Saturation field of competing exchange on a six-coordinated hexagonal net, J = (1, −1, 0.4)

Spins 1/2 sit on an infinite six-coordinated hexagonal net. Its 3D cell has six sites (A1 to A6), and A3(0,0,−1) is A3 shifted by (0,0,−1) cells. Each cell's 18 bonds form three symmetry classes:
class 1, J₁ = 1: A1–A2, A1–A3, A2–A3(0,0,−1), A4–A5(1,0,0), A4–A6, A5–A6(−1,0,1) (making chains)
class 2, J₂ = −1: A1–A4(−1,−1,0), A1–A6(1,1,0), A2–A5(0,−1,−1), A2–A6(−1,1,0), A3–A4(−1,1,0), A3–A5(2,1,0) (making chains)
class 3, J₃ = 0.4: A1–A4(0,1,0), A1–A6(−1,0,0), A2–A5(1,1,−1), A2–A6, A3–A4, A3–A5 (making chains)
H = Σ J Sᵢ·Sⱼ − h Σ Sᶻᵢ counts each bond once, with ħ = 1. Bound h*, the least h at which the fully polarized state is a ground state.

Bounds are rounded outwards (lower ones down, upper ones up). Gaps and percentages come from the printed bounds.

Let p₁, p₂, p₃ average the singlet projector Π = 1/4 − S·S by class, and n average ν = 1/2 − Sᶻ. A cell's energy exceeds the polarized state's by −6p₁ + 6p₂ − 2.4 p₃ + 6hn. Since 0 ≤ Πᵢⱼ ≤ νᵢ + νⱼ, and the antiferromagnetic couplings sum to 2.8 at A1, h* ≤ 2.8.

Give a magnon, or one flipped spin, the amplitudes u = −4, −4, 7, −4, −4, 7 on A1, A2, A3, A4, A5, A6, changing sign with each step along the second axis. A bond's Π is then (Δu)²/2, and by class Σ(Δu)² is 4 × 11² = 484, 4 × 3² + 2 × 8² = 164 and 2 × 8² + 4 × 11² = 612. So h* ≥ (484 − 164 + 0.4 × 612)/(2 × 162) = 706/405 > 1.743.

Each of these optimized states lies below the polarized one for h under its entry, by interval arithmetic.
state | h* ≥
one magnon, with Bloch phases (61°, 62°, 0°) per cell | 2.048
24 unentangled spins, repeated by (2,3,−1) (1,0,0) (0,1,1), with n = 0.04 | 1.871
two 12-site clusters, repeated by (2,3,−1) (1,0,0) (0,1,1), with n = 0.07 | 1.872
two 12-site clusters joined by two 4-site gates, repeated by (2,3,−1) (1,0,0) (0,1,1), with n = 0.07 | 1.873
A search for compact bound states of two, three or four magnons found none that beats one magnon.

Spread the coefficients of −6p₁ + 6p₂ − 2.4 p₃ + 6hn over a cluster to make an operator W, perhaps with added terms whose weights cancel over equivalent places. If W ≥ 0, then summing its symmetry copies shows that no state lies below the polarized one, so h* ≤ h. Here are five of 38 clusters tried with tuned weights, each the best trade-off of bound and simplicity in its size range, except IV, picked as a weaker contrast:
I, a pentagon with two of its 20 neighbours and one further site: A1, A2, A6, A4, A3, A2(1,−1,0), A3(1,−1,0), A1(1,−1,0)
II, a pentagon with four of its 20 neighbours and one further site: A1, A2, A6, A4, A3, A2(1,−1,0), A3(1,−1,0), A1(1,−1,0), A1(1,1,0), A1(−1,−1,0)
III, a hexagon with six of its 24 neighbours: A1, A2, A6, A1(1,0,0), A4(1,1,0), A6(1,1,0), A4, A2(1,0,0), A3, A5(2,1,−1), A3(0,0,−1), A5(2,1,0)
IV, a pentagon with six of its 20 neighbours and one further site: A1, A2, A6(−1,1,0), A4(−1,1,0), A3, A2(−1,1,0), A3(−1,1,0), A1(−1,1,0), A4, A6, A4(0,1,0), A6(−1,0,0)
V, a hexagon with eight of its 24 neighbours: A1, A2, A6, A1(1,0,0), A4(1,1,0), A6(1,1,0), A4, A2(1,0,0), A3, A5(2,1,−1), A3(0,0,−1), A5(2,1,0), A3(1,0,0), A5(1,0,−1)
The table has the best h at which a search by Newton's method certified each, to 0.001, with the number of free weights in brackets.
cluster | sites | equal weights | tuned weights | added pair terms | added three-site terms | gap relative to 2.048 | seconds
I | 8 | 2.855 | 2.402 (6) | 2.402 (12) | 2.402 (15) | 17% | 0.8
II | 10 | 3.542 | 2.402 (8) | 2.402 (18) | 2.402 (26) | 17% | 2
III | 12 | 2.885 | 2.278 (11) | 2.185 (39) | not run | 6.7% | 5
IV | 12 | 3.478 | 2.402 (11) | 2.279 (35) | not run | 11% | 11
V | 14 | 3.656 | 2.278 (13) | 2.153 (61) | not run | 5.1% | 35

At h = 2.28, number the sites of III from 1 to 12 and share out these weights evenly:
Π, class 1, total −6: −1.99 over 1–2, 5–6; −1.52 over 1–9, 6–10; −1.61 over 2–11, 5–12; −0.88 over 3–7, 4–8
Π, class 2, total 6: 2.53 over 1–6; 3.47 over 9–12, 10–11
Π, class 3, total −2.4: −0.88 over 2–3, 4–5; −0.5 over 3–4; −1.02 over 7–9, 8–10
ν, total 13.68: 2.73 over 1, 6; 3.73 over 2, 5; 2.37 over 3, 4; 1.61 over 7, 8; 2.03 over 9, 10; 1.21 over 11, 12
With 1 to 6 flipped spins, W's lowest levels are 0.00034, 0.00010, 0.14, 0.33, 0.71, 1.5, and no other sector of flipped spins goes below the least of them. Interval Cholesky factorization proves W ≥ 0.00010 outside the polarized state, where it vanishes, so h* ≤ 2.28. The table's 2.278 comes from a separate certificate at that h, with the weights tuned to seven decimals.

The best upper bound is the table's entry for V with added pair terms, whose certificate isn't printed. So 2.048 ≤ h* ≤ 2.153. Cluster V closes 86% of the distance from 2.8 to 2.048. No state tried beats the single magnon's 2.048, but the bounds leave room for one.